Branching on symmetry in a 2-RDM bound: 8 electrons in 7 orbitals of Ti(O)H⁻ with its Ti–H bond stretched to 3.05 Å

Ti(O)H⁻, bent to 120°, with its Ti–H bond stretched from 1.73 to 3.05 Å. It lies in the xy plane. Bond lengths in Å: Ti–O 1.64. We keep 8 electrons in 7 localized ROHF/def2-SVP orbitals of the triplet, and freeze the other 24. Filled in the mean field: 1 = σ(Ti–O), 2 = π(Ti–O), 3 = σ(Ti–H). Half filled: 4 = dxz(Ti), 5 = s(Ti). Empty: 6 = π*(Ti–O), 7 = σ*(Ti–O).

H = Σ h_pq E_pq + ½ Σ (pq|rs)(E_pq E_rs − δ_qr E_ps), where E_pq = a_p†a_q + b_p†b_q, and a and b annihilate up and down electrons. Our bounds are for this finite model, defined by these rounded integrals, with h_pq = h_qp, (pq|rs) = (qp|rs) = (rs|pq) and all others zero. Repulsion integrals under 8 were replaced by their mean field. All energies are in millihartree.
h11 = −3519, h22 = −2909, h33 = −1493, h44 = −2415, h55 = −1640, h66 = −2408, h77 = −2411, h13 = −15, h15 = 38, h16 = 8, h17 = 194, h23 = −1, h25 = 20, h26 = 94, h35 = −36, h36 = −90, h37 = 17, h56 = 146, h57 = 198, h67 = 24
(11|11) = 803, (11|22) = 623, (11|33) = 156, (11|44) = 398, (11|55) = 244, (11|66) = 444, (11|77) = 506, (22|22) = 636, (22|33) = 146, (22|44) = 323, (22|55) = 217, (22|66) = 382, (22|77) = 399, (33|33) = 430, (33|44) = 194, (33|55) = 174, (33|66) = 208, (33|77) = 188, (44|44) = 677, (44|55) = 329, (44|66) = 554, (44|77) = 545, (55|55) = 291, (55|66) = 302, (55|77) = 303, (66|66) = 546, (66|77) = 524, (77|77) = 568
(12|12) = 61, (16|16) = 9, (17|17) = 120, (26|26) = 76, (27|27) = 11, (35|35) = 19, (36|36) = 16, (45|45) = 12, (46|46) = 21, (47|47) = 22, (56|56) = 15, (57|57) = 18, (67|67) = 17
(11|15) = −17, (11|16) = −8, (11|17) = −138, (11|26) = −72, (11|35) = 15, (11|36) = 23, (11|56) = −30, (11|57) = −40, (11|67) = −8, (22|17) = −123, (22|26) = −111, (22|35) = 12, (22|36) = 17, (22|56) = −19, (22|57) = −29, (33|17) = 18, (33|26) = 15, (33|35) = −60, (33|36) = −41, (33|37) = −17, (33|56) = 11, (33|67) = 8, (44|15) = −19, (44|17) = 101, (44|25) = −18, (44|26) = 87, (44|35) = 23, (44|36) = 38, (44|56) = −56, (44|57) = −63, (44|67) = −20, (55|17) = 38, (55|26) = 34, (55|35) = 18, (55|36) = 14, (55|56) = −21, (55|57) = −13, (66|15) = −18, (66|17) = 62, (66|25) = −16, (66|26) = 56, (66|35) = 15, (66|36) = 33, (66|56) = −52, (66|57) = −54, (66|67) = −16, (77|15) = −21, (77|17) = 49, (77|25) = −15, (77|26) = 40, (77|35) = 20, (77|36) = 33, (77|56) = −51, (77|57) = −56, (77|67) = −17
(12|16) = −9, (12|27) = −19, (12|67) = 13, (14|47) = 8, (16|27) = 8, (17|26) = 78, (17|36) = 8, (17|56) = −14, (17|57) = −14, (26|56) = −12, (26|57) = −10, (35|36) = 15

We want a narrow window on the energy E of the lowest triplet. Does symmetry help more than further positivity conditions? The variational 2-RDM (two-electron reduced density matrix) lower bound, or bootstrap, is a semidefinite program. Its unknowns are the one- and two-body moments (expectation values), and it minimizes ⟨H⟩ under conditions that the true state meets. The moments that it finds, the minimizer, need not be those of any state. They can be taken real, and averaged over spin rotations and the changes of orbitals' signs that leave H unchanged. For an open shell, averaging over rotations makes the program smaller but the bound weaker. We start with the sum rules ⟨N⟩ = 8, ⟨E_pq N⟩ = 8⟨E_pq⟩ and ⟨S²⟩ = 2, and with ⟨O†O⟩ ≥ 0 for every O that removes two electrons (the P condition), adds two (Q) or moves one (G). Our plan from the start is to branch on a symmetry. In the first step we compare that with some cheap conditions, and then we set a target for the gap. At each later step we try further conditions, going on to larger ones, up to a limit, if none gains much. We shortlist them by their results, and from that list keep the cheapest that meets the target, or else the cheapest that gains at least three quarters as much as the best.

For orbital 1, say, n1 = E11, m1 = 2 − n1, q1 = n1 − 1, S1 is its spin, and z1, s1 and d1 project on zero, single and double occupation. A configuration lists the number of electrons in each orbital. The upper bound comes from a trial state, here the lowest triplet eigenvector, at −11086.197. Its main configurations, with their weights rounded down, are 2221100 96.2%, 1121111 1.3%, 2121110 0.79%, 2021120 0.65%, 0221102 0.44%, 1221101 0.08%. Numbers are computed in floating point unless they are called proved. Proved bounds are rounded outwards. Unproved energies and gains can be off by 1 in their last digit, as we round them so that they add up. Working uses the printed numbers, an expectation value given without working uses the unrounded moments, and a 0 may be a small number rounded.

Step 1. P, Q and G give −11089.503, which leaves a gap of 3.306. We show a few of the moments, rounded, in units of 10⁻⁴. We mostly pick ones that differ a lot from the trial state's, or that a test below depends on.
moment | meaning | trial state | minimizer
d6 | π*(Ti–O) doubly occupied | 81 | 114
s4 | dxz(Ti) singly occupied | 10000 | 9922
s5 | s(Ti) singly occupied | 9968 | 9870
m2q4 | holes in π(Ti–O) times excess electrons in dxz(Ti) | 0 | −166
S4·S6 | spin correlation of dxz(Ti) and π*(Ti–O) | 12 | 69
E62² | a pair from π(Ti–O) to π*(Ti–O) | −1581 | −1792
E71E62 | electrons from σ(Ti–O) to σ*(Ti–O) and from π(Ti–O) to π*(Ti–O) | −2171 | −2286
Against the trial state, the minimizer changes the terms of H that move no electrons by +5.09. Among the others, it saves most on moving two electrons from σ(Ti–O) and π(Ti–O) to π*(Ti–O) and σ*(Ti–O) (−1.84), then a pair from π(Ti–O) to π*(Ti–O) (−1.60), then a pair from σ(Ti–O) to σ*(Ti–O) (−1.19).

To find the numbered tests, we scan thousands of simple inequalities at the minimizer, and pick a few that it breaks, favouring short ones with a large estimated gain.

(1) An odd number of electrons in dxz(Ti) leaves a net spin. With Y = q4 and T = 2 S2 − S4 + 2 S6, Y + 2Tz is odd, so its square is at least 1, and averaging over rotations gives 3Y² + 4T² ≥ 3.
⟨Y²⟩ = ⟨1 − s4⟩ = 10000 − 9922 = 78
⟨T²⟩ = ⟨3 s2 + ¾ s4 + 3 s6 − 4 S2·S4 + 8 S2·S6 − 4 S4·S6⟩ = 3(256) + ¾(9922) + 3(248) − 4(35) + 8(−179) − 4(69) = 7105.5
⟨3Y² + 4T² − 3⟩ = 3(78) + 4(7105.5) − 30000 = −1344, which is impossible. The trial state gives 248.

Erdahl's T1 condition is ⟨O†O + OO†⟩ ≥ 0 for any sum O of products of three annihilators. The three-body terms cancel. T2 is like T1, but for products of a creator followed by two annihilators. Braces limit O to some orbitals. Three sets in braces give the orbitals for each of O's three factors. Doublet or quartet limits O to that spin.
A condition's cost is its number of Lagrange multipliers: one for an equation or inequality, and r(r + 1)/2 for each spin block with r rows, which makes 3724 for P, Q and G. Its least eigenvalue is that of its matrix at the current minimizer, in the moments' units, with a row for each distinct product of operators. Its gain is the rise in the bound when we add it and solve again.
To search for good orbitals for a type of condition, we estimate the gains of many choices, solve with up to three of the most promising, and list the best. Other candidates may just take the orbitals of a numbered test. In all we solve with 11 conditions, and list 5.
condition | cost | least eigenvalue | gain
(1) for every choice of orbitals | 105 | – | 0.063
T2 on {2,6}†{5,7}{5,6,7} | 157 | −67 | 0.461
T1 on {5,6}{5,7}{1,2,5} | 199 | −58 | 0.564
T1 on {2,4,5,6} | 220 | −73 | 0.550
quartet T2 on {5,6,7}†{1,5,6,7}{2,5,6,7} | 465 | −56 | 0.190

Now consider symmetry. Every term of H changes the number of electrons in {4} by an even amount, so an eigenstate can be taken to have a definite parity there, which is that of the number of singly occupied orbitals.
{4} is odd in the trial state, which requires −1 + s4 = 0. The minimizer has ⟨−1 + s4⟩ = −10000 + 9922 = −78, which shows that it mixes in the other parity.

We can ask that a few orbitals have a positive reduced density matrix, with only the electron numbers and spins that the other orbitals can complete. Its higher moments are new unknowns, shared with any other condition on those orbitals.
We can add the density matrix of such a set with both parities, or branch: solve once with only its even states and once with only its odd ones, and take the lower of the two bounds.
orbitals | both parities | even | odd | gain
{4} | −11089.503 | −10980.591 | −11088.394 | 1.109
As planned, we branch on {4}, which gains more than the best of the conditions above, though we put a low cap on their cost. Adding all of T1 instead would gain 2.086 at a cost of 6958. The even branch is already above the trial state, so only the odd one needs more work, and its gap is 2.197. We set a target of 0.3. From now on, a density matrix keeps only the states that can occur in that branch.

Step 2.
moment | meaning | trial state | minimizer
d6 | π*(Ti–O) doubly occupied | 81 | 101
m2n6 | holes in π(Ti–O) times electrons in π*(Ti–O) | 526 | 598
S1·S4 | spin correlation of σ(Ti–O) and dxz(Ti) | −9 | −75
S4·S6 | spin correlation of dxz(Ti) and π*(Ti–O) | 12 | 104
E71 | an electron from σ(Ti–O) to σ*(Ti–O) | 77 | 84

(2) The spin of dxz(Ti) can couple to π*(Ti–O) only while that holds one electron, and S4·S6 is −¾ in a singlet and ¼ in a triplet. So S4·S6 ≤ ¼ s6.
⟨¼ s6 − S4·S6⟩ = ¼(238) − 104 = −44.5, which is impossible. The trial state gives 46. Mixing in 44.5/90.5 ≈ 49% of the trial state would repair it, so alone it can close at most that much of the gap.

(3) This tests the amplitude for moving an electron from π(Ti–O) to π*(Ti–O) with the T2 operators u = E46a2 and v = E42a2, writing (u,v) for ⟨u†v + vu†⟩.
(u,u) = ⟨½ m2 + ½ n6 + ½ m2q4 − ½ m2n6 − ½ q4n6 − 2 S4·S6⟩ = ½(424) + ½(440) + ½(0) − ½(598) − ½(0) − 2(104) = −75, which is already impossible
(v,v) = ⟨½ − ½ m2 − ½ q4 + z2 + ½ m2q4⟩ = 5000 − ½(424) − ½(0) + 86 + ½(0) = 4874
(u,v) = ⟨½ E62 − ½ E62m2 + ½ E42E64⟩ = ½(1068) − ½(−168) + ½(−729) = 253.5
For O = 16u − v, (O,O) = 256(−75) + 4874 − 32(253.5) = −22438, which is impossible. The trial state gives 21571.

T2′ extends T2 by letting each of its two squares add its own single annihilators, on any of the same orbitals, to O.
We solve with 15 conditions, and list 9.
condition | cost | least eigenvalue | gain
(2) alone | 1 | – | 0.168
(3) with any coefficients | 3 | −87 | 0.180
(2) for every choice of orbitals | 42 | – | 0.282
T2′ on {4,6} | 81 | −22 | 0.046
T1 on {4}{1,2,5}{1,6,7} | 189 | −63 | 0.551
T1 on {5,6}{5,7}{1,2,5} | 199 | −34 | 0.226
T1 on {2,4,5,6} | 220 | −60 | 0.296
T2 on {2,4,6} | 423 | −75 | 0.291
T2 on {1,5,6,7}†{4}{1,2,6,7} | 664 | −63 | 0.597
We keep T1 on {4}{1,2,5}{1,6,7}, and the gap falls to 1.646.

Step 3.
moment | meaning | trial state | minimizer
d6 | π*(Ti–O) doubly occupied | 81 | 98
S2·S4 | spin correlation of π(Ti–O) and dxz(Ti) | −8 | −65
S5·S6 | spin correlation of s(Ti) and π*(Ti–O) | 6 | 57
E71 | an electron from σ(Ti–O) to σ*(Ti–O) | 77 | 70
E71² | a pair from σ(Ti–O) to σ*(Ti–O) | −1263 | −1327

(4) This tests the spins and occupations of π(Ti–O), s(Ti) and π*(Ti–O) with the T2′ operators u = E65a6, v = a2E25 and w = n6a5.
(u,u) = ⟨n6 − d6 − 2 S5·S6⟩ = 433 − 98 − 2(57) = 221
(v,v) = ⟨m2 − z2 − 2 S2·S5⟩ = 415 − 84 − 2(−11) = 353
(w,w) = ⟨n6 + 2 d6⟩ = 433 + 2(98) = 629
(u,v) = ⟨−¼ m2n6 + S2·S6⟩ = −¼(584) + (−172) = −318
(u,w) = ⟨−½ n6 − d6⟩ = −½(433) − 98 = −314.5
(v,w) = ⟨½ m2n6⟩ = ½(584) = 292
For O = 5u + 3v + w, (O,O) = 25(221) + 9(353) + 629 + 30(−318) + 10(−314.5) + 6(292) = −1602, which is impossible. The trial state gives 865.

A triangle inequality says that the probabilities of an occupation pattern on three spin orbitals and of its opposite have a nonnegative sum. A density matrix has a row for each allowed state. Higher moments are chosen to make the least eigenvalue as large as possible, even where kept conditions share them.
We solve with 23 conditions, and list 11.
condition | cost | least eigenvalue | gain
density matrix of {2,5,6} | 104 | −4.2 | 0.134
(4) for every choice of orbitals | 210 | – | 0.042
T1 on {5}{5,6,7}{1,2,3,6} | 218 | −39 | 0.286
T1 on {2,3,5,6} | 220 | −38 | 0.152
T2′ on {2,6}†{2,5}{5,6} | 231 | −43 | 0.102
T2′ on {2,5,6} | 606 | −45 | 0.106
T2 on {1,5,6,7}†{4}{1,2,6,7} | 664 | −15 | 0.102
all triangle inequalities | 728 | −7.0 | 0.008
T1 on {1,2,5,6,7} | 875 | −43 | 0.505
T2 on {2,6,7}†{1,5,6}{2,5,7} | 1626 | −49 | 0.362
T1 on {2,3,6}{2,3,5,7}{1,2,5,6,7} | 1901 | −47 | 0.564
The last addition has cut the gain of T2 on {1,5,6,7}†{4}{1,2,6,7} from 0.597 to 0.102. We keep T1 on {1,2,5,6,7}, and the gap falls to 1.141.

Step 4. The unit is now 10⁻⁵.
moment | meaning | trial state | minimizer
z1 | σ(Ti–O) empty | 496 | 518
m1n7 | holes in σ(Ti–O) times electrons in σ*(Ti–O) | 3540 | 3777
S1·S4 | spin correlation of σ(Ti–O) and dxz(Ti) | −87 | −310
S2·S4 | spin correlation of π(Ti–O) and dxz(Ti) | −83 | −325
E71² | a pair from σ(Ti–O) to σ*(Ti–O) | −12633 | −13113
Against the trial state, the minimizer changes the terms of H that move no electrons by +2.43. Among the others, it saves most on moving a pair from σ(Ti–O) to σ*(Ti–O) (−0.58), then an electron from σ(Ti–O) to σ*(Ti–O) (−0.49), then a pair from π(Ti–O) to π*(Ti–O) (−0.44).

(5) X = n7 − m1, the electrons in σ(Ti–O) and σ*(Ti–O) less 2, takes integer values, so X² ≥ X.
⟨X⟩ = ⟨n7 − m1⟩ = 2854 − 2622 = 232
⟨X²⟩ = ⟨m1 + n7 + 2 z1 + 2 d7 − 2 m1n7⟩ = 2622 + 2854 + 2(518) + 2(605) − 2(3777) = 168
⟨½X(X − 1)⟩ = ½(168) − ½(232) = −32, which is impossible. The trial state gives 19.1.

We solve with 30 conditions, and list 12. From a long list like this one we also drop some at random, but never the best of all.
condition | cost | least eigenvalue | gain
density matrix of {1,7} | 15 | −3.9 | 0.022
(5) for every choice of orbitals | 21 | – | 0.022
density matrices of {1,2,4,7} and {1,4,6,7} | 406 | −4.2 | 0.200
T1 on {2,5}{3,5,6}{2,3,6,7} | 480 | −69 | 0.077
doublet T2 on {1,5,7}†{1,6,7}{2,4,6,7} | 1830 | −102 | 0.134
T1 on {2,3,6}{2,3,5,7}{1,2,5,6,7} | 1901 | −89 | 0.154
T1 on {1,2,3,5,6,7} | 2695 | −97 | 0.197
quartet T2 on {1,3,5,6,7}†{1,3,4,6,7}{2,3,4,6,7} | 2850 | −41 | 0.040
T2′ on {1,3,4,7} | 2928 | −105 | 0.111
all of T1 | 6958 | −97 | 0.293
doublet T2 on {2,3,5,6}†{1,4,6,7}{1,2,3,4,5} | 10440 | −89 | 0.177
T2′ on {1,2,5,6,7}†{2,4,5}{1,2,5,6,7} | 11983 | −160 | 0.349
We keep all of T1, and the gap falls to 0.848.

Step 5. The unit is now 10⁻⁴.
moment | meaning | trial state | minimizer
z3 | σ(Ti–H) empty | 7 | 11
S2·S4 | spin correlation of π(Ti–O) and dxz(Ti) | −8 | −25
S3·S4 | spin correlation of σ(Ti–H) and dxz(Ti) | 0 | 7
S4·S6 | spin correlation of dxz(Ti) and π*(Ti–O) | 12 | 28
E71² | a pair from σ(Ti–O) to σ*(Ti–O) | −1263 | −1314

(6) The spin of dxz(Ti) can couple to σ(Ti–H) only while that holds one electron. So S3·S4 ≤ ¼ s3.
⟨¼ s3 − S3·S4⟩ = ¼(9) − 7 = −4.75, which is impossible. The trial state gives 0.7.

We solve with 11 conditions, and list 8.
condition | cost | least eigenvalue | gain
density matrix of {3,4} | 4 | −4.8 | 0.024
(6) for every choice of orbitals | 42 | – | 0.024
density matrix of {1,2,3,4} | 203 | −0.35 | 0.030
all triangle inequalities | 728 | −0.20 | 0.000
T2′ on {2,3,4,6} | 2928 | −5.8 | 0.028
doublet T2 on {1,2,3,4,5,7}†{4,6}{1,2,3,4,5,6,7} | 10440 | −7.8 | 0.063
T2′ on {1,2,3,5,7}†{2,4,6}{1,2,3,5,6,7} | 18075 | −8.5 | 0.155
T2′ on {1,2,4,5,6,7} | 30201 | −12 | 0.379
We keep T2′ on {1,2,4,5,6,7}, and the gap falls to 0.469.

Step 6.
moment | meaning | trial state | minimizer
z3 | σ(Ti–H) empty | 7 | 9
S2·S4 | spin correlation of π(Ti–O) and dxz(Ti) | −8 | −27
S3·S4 | spin correlation of σ(Ti–H) and dxz(Ti) | 0 | 6
S4·S6 | spin correlation of dxz(Ti) and π*(Ti–O) | 12 | 28
E71E62 | electrons from σ(Ti–O) to σ*(Ti–O) and from π(Ti–O) to π*(Ti–O) | −2171 | −2194

(7) W = S3·S6 − 3 S3·S4 vanishes unless σ(Ti–H) has an unpaired electron. If only orbital 6 has one too, W ≥ −¾, and if only 4 has, W ≥ −¾. If both have, W is −½ in the quartet and ½ ± ½√13 in the doublets. So, rounding down, W ≥ −(11/8) s3.
⟨(11/8) s3 + S3·S6 − 3 S3·S4⟩ = (11/8)(8) + (−3) − 3(6) = −10, which is impossible. The trial state gives 2.8. So alone it can close at most 10/12.8 ≈ 78% of the gap.

We solve with 8 conditions, and list 6.
condition | cost | least eigenvalue | gain
(7) alone | 1 | – | 0.012
(7) for every choice of orbitals | 210 | – | 0.012
density matrices of {1,3,4,5} and {3,4,5,6} | 406 | −0.30 | 0.017
T2′ on {3,4,5,6} | 2928 | −5.9 | 0.014
T2′ on {1,2,3,5,7}†{2,4,6}{1,2,3,5,6,7} | 18075 | −6.4 | 0.022
all of T2′ | 74781 | −6.9 | 0.221
We keep all of T2′, and the gap falls to 0.248.

That meets the target. Without branching, the same additions and the density matrix of {4} with both parities would leave 0.248. For comparison, the odd branch would leave 0.848 with all of T1 at a cost of 6958, or 0.262 with all of T2′ at a cost of 74781.

For the member of the multiplet with Sz = S, which S₊ annihilates, instead of the average over rotations, P, Q and G alone would cost 10675 and leave an energy gap of 0.502.

For the conditions that we kept, the Lagrange multipliers write H as a constant plus terms with nonnegative expectation values (a sum-of-squares certificate, too long to print). Rounding them and the trial state, checking in exact arithmetic and rounding the result outwards proves that the even branch is at least −10980.591, and that −11086.446 ≤ E ≤ −11086.197.
Evaluating the certificate in the trial state shows where the remaining gap is, rounded so as to add up: 0.007 in P, 0.019 in Q, 0.026 in G, 0.015 in all of T1 and 0.181 in all of T2′. The other conditions have under 0.001 each.